A two-dimensional donor in a magnetic field and a parabolic dot, with a flux line: moment bounds

In effective atomic units H = ½(p + A)² + 2r² − 1/r in the continuum plane, with A_φ = 1.5r + 0.5/r and no spin. Enclose E, the lowest level that goes as e^(imφ) with m = −2 and vanishes at the origin.

Bounds are rounded outwards (lower ones down, upper ones up). Gaps and percentages come from the printed numbers.

The radial potential is 1.125/r² − 1/r − 2.25 + 3.125r². Without the charge, the lowest radial function is g = r^(3/2) exp(−1.25r²), at 4. Write E = 4 − b. Then b > 0, and dropping the r² term gives b ≤ 6.375.

The true radial function ψ is positive, so μⱼ = ∫rʲgψ dr are moments of a positive measure. Testing the equation against rʲg gives (b + 2.5j)μⱼ₊₁ = μⱼ + ½j(j + 3)μⱼ₋₁. From μ₀ = 1,
  μ₁ = 1/b
  μ₂ = (μ₁ + 2μ₀)/(b + 2.5) = (2 + 4b)/[b(5 + 2b)]
  μ₃ = (μ₂ + 5μ₁)/(b + 5) = (27 + 14b)/[b(5 + 2b)(5 + b)]
  μ₄ = (μ₃ + 9μ₂)/(b + 7.5) = (234 + 424b + 72b²)/[b(5 + 2b)(5 + b)(15 + 2b)]
  μ₅ = (μ₄ + 14μ₃)/(b + 10) = (5904 + 4120b + 464b²)/[b(5 + 2b)(5 + b)(15 + 2b)(10 + b)]
  μ₆ = (μ₅ + 20μ₄)/(b + 12.5) = (105408 + 187200b + 46688b² + 2880b³)/[b(5 + 2b)(5 + b)(15 + 2b)(10 + b)(25 + 2b)]

So every Hankel determinant of the moments is positive. Each is cleared of positive factors here, and solved within the interval left so far.
  μ₀μ₂ − μ₁²: −5 + 4b² > 0, so b ≥ 1.1180.
  μ₁μ₃ − μ₂²: 115 + 40b − 68b² − 16b³ > 0, so b ≤ 1.3744.
  3×3, from μ₀ to μ₄: 8250 − 13125b − 28200b² + 1600b³ + 14480b⁴ + 4944b⁵ + 448b⁶ > 0, so b ≥ 1.2190.
  3×3, from μ₁ to μ₅: 11900250 + 16195125b + 1088550b² − 8150400b³ − 5617360b⁴ − 1577072b⁵ − 198048b⁶ − 9088b⁷ > 0, so b ≤ 1.2334.
  4×4, from μ₀ to μ₆: 167513062500 + 393158812500b + 96698990625b² − 425289300000b³ − 382224990000b⁴ − 17340098000b⁵ + 126575744000b⁶ + 78010161600b⁷ + 23078320000b⁸ + 3924460800b⁹ + 389951232b¹⁰ + 21009408b¹¹ + 473088b¹² > 0, so b ≥ 1.2264.

To illustrate, take b a little off the final result. At b = 1.21, μ₁ to μ₄ are 0.826446, 0.761845, 0.788096 and 0.877693, and the matrix from μ₀ has pivots 1.00, 0.0788 and −0.021. At b = 1.24, μ₁ to μ₅ are 0.806452, 0.750388, 0.766450, 0.860405 and 1.03120, and the matrix from μ₁ has pivots 0.806, 0.0682 and −0.015. So both are excluded.

Exact root isolation continues this, with abs(b) taken at the last upper bound:
last moment | degree in b | b ≥ | b ≤ | gap/abs(b) | seconds
μ₂ | 2 | 1.1 | 6.4 | 4.3 | <0.001
μ₃ | 3 | 1.11 | 1.38 | 0.22 | 0.002
μ₄ | 6 | 1.21 | 1.38 | 0.14 | 0.004
μ₅ | 7 | 1.219 | 1.234 | 0.012 | 0.003
μ₆ | 12 | 1.2264 | 1.2334 | 0.0057 | 0.005
μ₇ | 14 | 1.22640 | 1.22734 | 7.7e-4 | 0.007
μ₈ | 20 | 1.22692 | 1.22734 | 3.4e-4 | 0.01
μ₉ | 22 | 1.226923 | 1.226988 | 5.3e-5 | 0.02
μ₁₀ | 30 | 1.226961 | 1.226988 | 2.2e-5 | 0.04
μ₁₁ | 33 | 1.2269616 | 1.2269663 | 3.8e-6 | 0.04
μ₁₂ | 42 | 1.2269644 | 1.2269663 | 1.5e-6 | 0.1
μ₁₃ | 45 | 1.22696445 | 1.22696478 | 2.7e-7 | 0.1
So 2.77303522 ≤ E ≤ 2.77303555. First-order theory gives b ≈ √2.5·Γ(2)/Γ(5/2) ≈ 1.1894, which understates the binding by 3.1%.